Bose–Bose mixture on the three-leg ladder at filling 3/4 + 1/4

Each site of the infinite three-leg ladder (A sites on the middle leg, B sites on the outer two) holds any number of bosons a and b, with n = n_a + n_b. An A site (1/3 of all) has 2 middle bonds and 2 rung bonds, and a B site has 2 outer bonds and 1 rung bond.
H = −Σ_middle K_ij − ¼ Σ_outer K_ij − Σ_rung K_ij + Σ u_i, with K_ij = a_i†a_j + b_i†b_j + h.c. and u = ¾n_a(n_a − 1) + ¾n_b(n_b − 1) + (3/8)n_a n_b.
Bound e, the lowest energy per site at mean density ⟨n_a⟩ = 3/4 and ⟨n_b⟩ = 1/4.

Bounds and percentage ranges are rounded outwards (lower ends down, upper ends up), and the tail's coefficients down. Gaps and other percentages come from the printed numbers.

Anderson's bound writes H as a sum of overlapping cluster Hamiltonians h, each at least its lowest level. A chemical potential handles the density: replacing u by v = u + 1.6n_a + 2.1n_b shifts e by 1.725. Each h conserves N = Σ n, so small N can be diagonalized (levels at or near the minimum are rounded down, to certified floors). For the tail of large N, h is bounded by a sum of one-site floors, since ±K_ij ≤ n_i + n_j, and minimizing over the composition gives u ≥ (15/32)n² − ¾n. Of the coefficients of n_a and n_b, the lower is used for n.
A middle bond has h = −K₁₂ + ¼(v₁ + v₂). On |ab, a⟩, |a², b⟩, |a²b, 0⟩ (symmetrized) it is [0.41875, −√2, −√2; −√2, 1.7, −1; −√2, −1, 1.8875]. For N = 0…10 the lowest levels, with their (N_a, N_b), are 0, −0.6 (1, 0), −1.029 (1, 1), −1.403 (2, 1), −1.607 (2, 2), −1.7537 (3, 2), −1.729 (3, 3), −1.647 (4, 3), −1.393 (4, 4), −1.08 (5, 4), −0.596 (5, 5). For whole n the floor is 0.11718n² − 0.7875n ≥ 0.6n − 4.10652 on each end, so h ≥ 0.6N − 8.21304, which is at least −1.6131 from N = 11 on.
An outer bond has h = −¼K₁₂ + (1/6)(v₁ + v₂). On |a, a⟩, |a², 0⟩ (symmetrized) it is [8/15, −1/2; −1/2, 47/60]. For N = 0…2 the lowest levels, with their (N_a, N_b), are 0, 0.017 (1, 0), 0.143 (2, 0). For whole n the floor is 0.078125n² − (13/120)n ≥ 0.1n − 25/192 on each end, so h ≥ 0.1N − 25/96, which is at least 0.0395 from N = 3 on.
A rung bond, from A to B, has h = −K₁₂ + ¼v₁ + (2/3)v₂. On |0, a²⟩, |a, a⟩, |a², 0⟩ it is [47/15, −√2, 0; −√2, 22/15, −√2; 0, −√2, 1.175]. For N = 0…7 the lowest levels, with their (N_a, N_b), are 0, −0.321 (1, 0), −0.3845 (2, 0), −0.378 (2, 1), −0.115 (2, 2), 0.22 (3, 2), 0.813 (3, 3), 1.482 (4, 3). For whole n the floor is 0.11718n² − 0.7875n ≥ 0.6n − 4.10652 on A and 0.3125n² − (13/30)n ≥ 0.6n − 49/60 on B, so h ≥ 0.6N − 4.9232, which is at least −0.1232 from N = 8 on.
So e ≥ −1.725 + 1/3 × (−1.7537) + 2/3 × 0 + 2/3 × (−0.3845) ≥ −2.566.

Trial states bound e from above. The best Gutzwiller product of one-site states that was found has probabilities P(0), P(1), … ≈ 0.490, 0.396, 0.101, 0.012, 0.001, <0.001, … with |⟨a⟩| = 0.70 and |⟨b⟩| = 0.37 on B, and 0.122, 0.327, 0.325, 0.165, 0.050, 0.010, 0.001, <0.001, … with |⟨a⟩| = 1.10 and |⟨b⟩| = 0.68 on A. From its unrounded amplitudes, on-site energy 0.502 and hopping −2.687 give e ≤ −2.185. Products of clusters of 2 sites, holding 1/4 of the outer bonds and 1/2 of the rung bonds, give −2.191. Matrix-product states of bond dimension 2, 4 and 8 give −2.212, −2.221 and −2.224.

In the table, a cluster's bonds first have equal weights within a class, each with its share of its ends. Then each u, n_a, n_b and bond gets its own weight. The chemical potential is optimized for every entry. Sectors up to the listed N are certified one by one, on symmetric states, which hold the lowest level by Perron–Frobenius. An asterisk means that the tail's floor is reached, so a higher N could do better. Gaps from the reweighted bounds to −2.224 are relative to T = 2.69, the size of the hopping energy in the matrix-product state.
clusters | sites | N ≤ | states in the largest sector | e ≥ (equal) | e ≥ (reweighted) | gap | seconds
bonds | 2, 2, 2 | 18 | 100 | −2.565 | −2.398* | 6.5% | 3
pairs of adjacent bonds of one class | 3, 3, 3 | 21 | 2592 | −2.496 | −2.344* | 4.5% | 45

For the pairs of adjacent bonds of one class, leaving the weights of n or of u unoptimized gives −2.392 or −2.366. With all weights free, also making equivalent sites agree on every P(n) up to n = 4 gives −2.338. Thus −2.338 ≤ e ≤ −2.224, and the Gutzwiller bound is too high by 1.4% to 5.7% of T.

With the hopping scaled by s, using reweighted bonds:
s | e ≥ | Gutzwiller e ≤
1/4 | −0.441 | −0.310
1/2 | −1.072 | −0.884
3/4 | −1.723 (limited by the tail) | −1.521
5/4 | −3.083 (limited by the tail) | −2.862
3/2 | −3.779 (limited by the tail) | −3.548
2 | −5.184 (limited by the tail) | −4.936
As e is concave in s, the true hopping energy at s = 1 is at least (−5.184 + 2.224)/1 = −2.96 and at most (−2.224 + 0.441)/0.75 < −2.377.